Replacing the long-range repulsion in the anion of 1,3,5-triazine by a short-range lower bound

The neutral parent is C₃H₃N₃, with the SMILES c1ncncn1. Its six heavy atoms, numbered in that order, have one π orbital each, and the six bonds are 1–2–3–4–5–6 and 1–6. The Hamiltonian is H = −t Σ hᵢⱼ + Σ εᵢnᵢ + U Σ nᵢ↑nᵢ↓ + Σ Vᵢⱼ(nᵢ − 1)(nⱼ − 1), where hᵢⱼ = Σσ (c†ᵢσ cⱼσ + h.c.) hops along a bond. Here t = 2.4 eV and U = 11.13 eV. The site energy εᵢ is −2 eV on nitrogens 2, 4 and 6, and 0 elsewhere. The geometry is idealized as flat, with bonds of 1.4 Å and regular rings. The last sum has each pair of atoms once. At r Å apart, Vᵢⱼ is the Mataga–Nishimoto form U/(1 + Ur/14.4) rounded to 0.01 eV, which at the shortest distances gives 5.35 eV at 1.40 Å, 3.87 eV at 2.425 Å and 3.52 eV at 2.80 Å.

E₀ is the lowest energy of this finite Pariser–Parr–Pople model with seven π electrons. How much of the repulsion can a short-range model keep, while staying below it as an operator?

Bounds are rounded outwards (lower ones down, upper ones up), and the uniform repulsion W is rounded down. Errors come from the printed numbers.

Up to one-body terms the repulsion is ½Σᵢⱼ Vᵢⱼnᵢnⱼ, with Vᵢᵢ = U. Its rows for inequivalent atoms are:
atom 1: 11.13, 5.35, 3.87, 3.52, 3.87, 5.35
atom 2: 5.35, 11.13, 5.35, 3.87, 3.52, 3.87

Put xᵢ = nᵢ − ρᵢ, with ρ = (301/300, 1.33, 301/300, 1.33, 301/300, 1.33) rounded from the symmetry-averaged density of H's numerical ground state, so that Σxᵢ = 0; all eigenvalues below are on such neutral vectors. If V − W is positive semidefinite on them, dropping ½x·(V − W)x can only lower the energy. This is Onsager's argument, and it leaves the repulsion W and a one-body potential. The simpler model's ground state, tried in the full H, also gives an upper bound. A uniform on-site W can be as large as V's least eigenvalue, 4.650 eV, whose charge pattern is (0.41, −0.41, 0.41, −0.41, 0.41, −0.41). With W = 4.65 eV, the dropped term's mean in H's numerical ground state is spread over V's eigenvectors as follows.

eigenvalue v | ⟨x²⟩ along it | ½(v − 4.65)⟨x²⟩
4.650 | 0.5949 | 0.000
5.430 (2 modes together) | 0.9513 | 0.371
9.090 (2 modes together) | 0.4362 | 0.968

A small semidefinite program then chooses, for each of two ranges, a W that is positive semidefinite on neutral vectors and makes that mean nearly least, and V − W ⪰ 0 is checked exactly after rounding. The table has one entry of each symmetry class where some W isn't 0.

atom or pair | V | W on-site | W up to one bond
1 | 11.13 | 2.79 | 7.26
2 | 11.13 | 6.51 | 7.26
1–2 | 5.35 | 0 | 1.83

Each interacting model's energy is certified by Cholesky factorization in every spin sector, in about 0.02 s. The best determinant found gives −7.729 eV, which is 1.006 eV above the last row's upper bound. Errors are measured from that bound, as shares of this correlation energy.

W | largest eigenvalue of V − W | dropped term's mean in H's state | Σ⟨nᵢ↑nᵢ↓⟩ in the simpler model | E₀ ≥ | E₀ ≤ | lower bound's error
none (Hartree) | 9.09 | 5.948 | degenerate | −15.898 | – | 712%
uniform on-site | 4.44 | 1.339 | 1.71 | −10.173 | −8.616 | 143%
on-site | 5.22 | 1.312 | 1.74 | −10.244 | −8.488 | 150%
up to one bond | 1.05 | 0.312 | 1.67 | −9.061 | −8.721 | 32%
all of V | 0.00 | 0.000 | 1.65 | −8.736 | −8.735 | –

Cutting V off in the fluctuations x, while keeping the one-body potential, isn't safe. Taking U alone or U and the bonds' Vᵢⱼ as W leaves least eigenvalues of −6.48 and −7.39 eV in V − W, and gives energies of about −4.440 and −8.663 eV, both above E₀.